Bottom of the lowest band, from local energies, in a simple cubic lattice with space group P4̄3m

A particle in the infinite continuum has H = −∇² + V, where

V = −0.1 C₁ + 0.3 C₂ + 0.1 C₃
C₁ = cos x + cos y + cos z
C₂ = sin x sin y sin z
C₃ = cos 2x + cos 2y + cos 2z

Lengths are in units of a/2π and energies of (2πħ/a)²/2m, for a cube of side a. Reciprocal vectors G = (h, j, l) have integer entries, and |G|² = h² + j² + l². Bound the least energy E₀, which is measured from V's mean. “+ cyclic” adds the two images, under x → y → z → x, of all the terms before it in its sum.

Bounds are rounded outwards (lower ones down, upper ones up). Percentages come from the printed numbers.

Term by term V ≥ −(0.1×3 + 0.3×1 + 0.1×3) = −0.9, and subdividing the cell proves V ≥ v = −0.622. To improve on E₀ ≥ −0.622, write H = (∇ + ∇S)†·(∇ + ∇S) + ε, with S real and periodic. Here ε = V + ∇²S − |∇S|² is the local energy of exp(−S). The first term is nonnegative and annihilates exp(−S), so min ε ≤ E₀ ≤ max ε (Barta).

Build S from C₁, C₂ and C₃. Each symmetrized wave C below has −∇²C = tC, so its coefficient in ∇Cᵢ·∇Cⱼ is that in CᵢCⱼ times (tᵢ + tⱼ − t)/2.

wave | t | size at most
C₁ | 1 | 3
C₂ | 3 | 1
C₃ | 4 | 3
C₄ = cos(x + y) + cos(x − y) + cyclic | 2 | 6
C₅ = cos 2x cos y + cos 2x cos z + cyclic | 5 | 6
C₆ = sin 2x sin y sin z + cyclic | 6 | 3
C₇ = cos(2x + 2y) + cos(2x − 2y) + cyclic | 8 | 6
C₈ = cos 3x + cos 3y + cos 3z | 9 | 3
C₉ = sin 3x sin y sin z + cyclic | 11 | 3
C₁₀ = cos 2x cos 2y cos 2z | 12 | 1
C₁₁ = cos 4x + cos 4y + cos 4z | 16 | 3

C₁² = 3/2 + C₄ + (1/2) C₃, so |∇C₁|² = 3/2 − (1/2) C₃
C₁C₂ = (1/2) C₆, so ∇C₁·∇C₂ = −(1/2) C₆
C₁C₃ = (1/2) C₁ + C₅ + (1/2) C₈, so ∇C₁·∇C₃ = C₁ − C₈
C₂² = 1/8 − (1/8) C₃ + (1/16) C₇ − (1/8) C₁₀, so |∇C₂|² = 3/8 − (1/8) C₃ − (1/16) C₇ + (3/8) C₁₀
C₂C₃ = −(3/2) C₂ + (1/2) C₉, so ∇C₂·∇C₃ = −3 C₂ − C₉
C₃² = 3/2 + C₇ + (1/2) C₁₁, so |∇C₃|² = 6 − 2 C₁₁

For S = s₁C₁ + s₂C₂ + s₃C₃, ε has mean −1.5 s₁² − 0.375 s₂² − 6 s₃², and its terms include C₁ times −0.1 − s₁ − 2 s₁s₃, C₂ times 0.3 − 3 s₂ + 6 s₂s₃ and C₃ times 0.1 − 4 s₃ + 0.5 s₁² + 0.125 s₂².

The coefficients −0.1, 0.1 and 0.025 would make ∇²S cancel V. Tuned for a term-by-term estimate, S = −0.095 C₁ + 0.1 C₂ + 0.026 C₃ gives
ε = −0.0213435 − 0.00006 C₁ + 0.0156 C₂ + 0.0017625 C₃ − 0.0095 C₆ + 0.000625 C₇ − 0.00494 C₈ + 0.0052 C₉ − 0.00375 C₁₀ + 0.001352 C₁₁.
The waves add up to at most 0.09155 in size, so E₀ ≥ −0.1129.

Tuned for the true minimum, S = −0.088 C₁ + 0.11 C₂ + 0.026 C₃ gives
ε = −0.0202095 − 0.007424 C₁ − 0.01284 C₂ + 0.0013845 C₃ − 0.00968 C₆ + 0.00075625 C₇ − 0.004576 C₈ + 0.00572 C₉ − 0.0045375 C₁₀ + 0.001352 C₁₁.
At (0, 0, 0), ε ≈ −0.0480, and subdivision proves −0.0485 ≤ ε ≤ 0.027 everywhere.

Since min ε is concave in S, it can be maximized numerically, and then proved by subdivision. The listed waves join S in order of their terms' sizes in the last ε above. The shortfall is measured from the upper end of −0.021796 ≤ E₀ ≤ −0.021795, which Ritz's method and a Schur complement give in 762 fully symmetric functions (the ground state is positive, so it has that symmetry).

waves in S | rounded coefficients of C₁, C₂, C₃ | E₀ ≥ | relative shortfall | time
C₁, C₂ and C₃ | −0.088, 0.11, 0.026 | −0.0437 | 101% | 0.1 s
+ C₆, C₉ | −0.091, 0.10, 0.026 | −0.0375 | 72% | 0.3 s
+ C₇, C₈, C₁₀ | −0.094, 0.10, 0.026 | −0.0268 | 23% | 0.3 s
+ C₄, C₅, C₁₁ | −0.094, 0.11, 0.026 | −0.02277 | 4.5% | 0.6 s
+ 11 more from the previous row's ε | −0.095, 0.11, 0.026 | −0.02223 | 2.0% | 0.99 s

Add one wave to C₁, C₂ and C₃ and optimize again, for six of the eight others. C₆ with a rounded coefficient of −0.0011 gives E₀ ≥ −0.0383 (removing 25% of the shortfall), C₇ with −0.00018 gives −0.0409 (13%), C₈ with −0.00076 gives −0.0396 (19%), C₉ with 0.00043 gives −0.0427 (4.6%) and C₁₀ with −0.00044 gives −0.0427 (4.6%). C₁₁ removes little or nothing.

Second-order perturbation theory gives −0.1²×(3/2)/1 − 0.3²×(1/8)/3 − 0.1²×(3/2)/4 ≈ −0.02250, which is provably too low, by about 3.2% of |E₀|.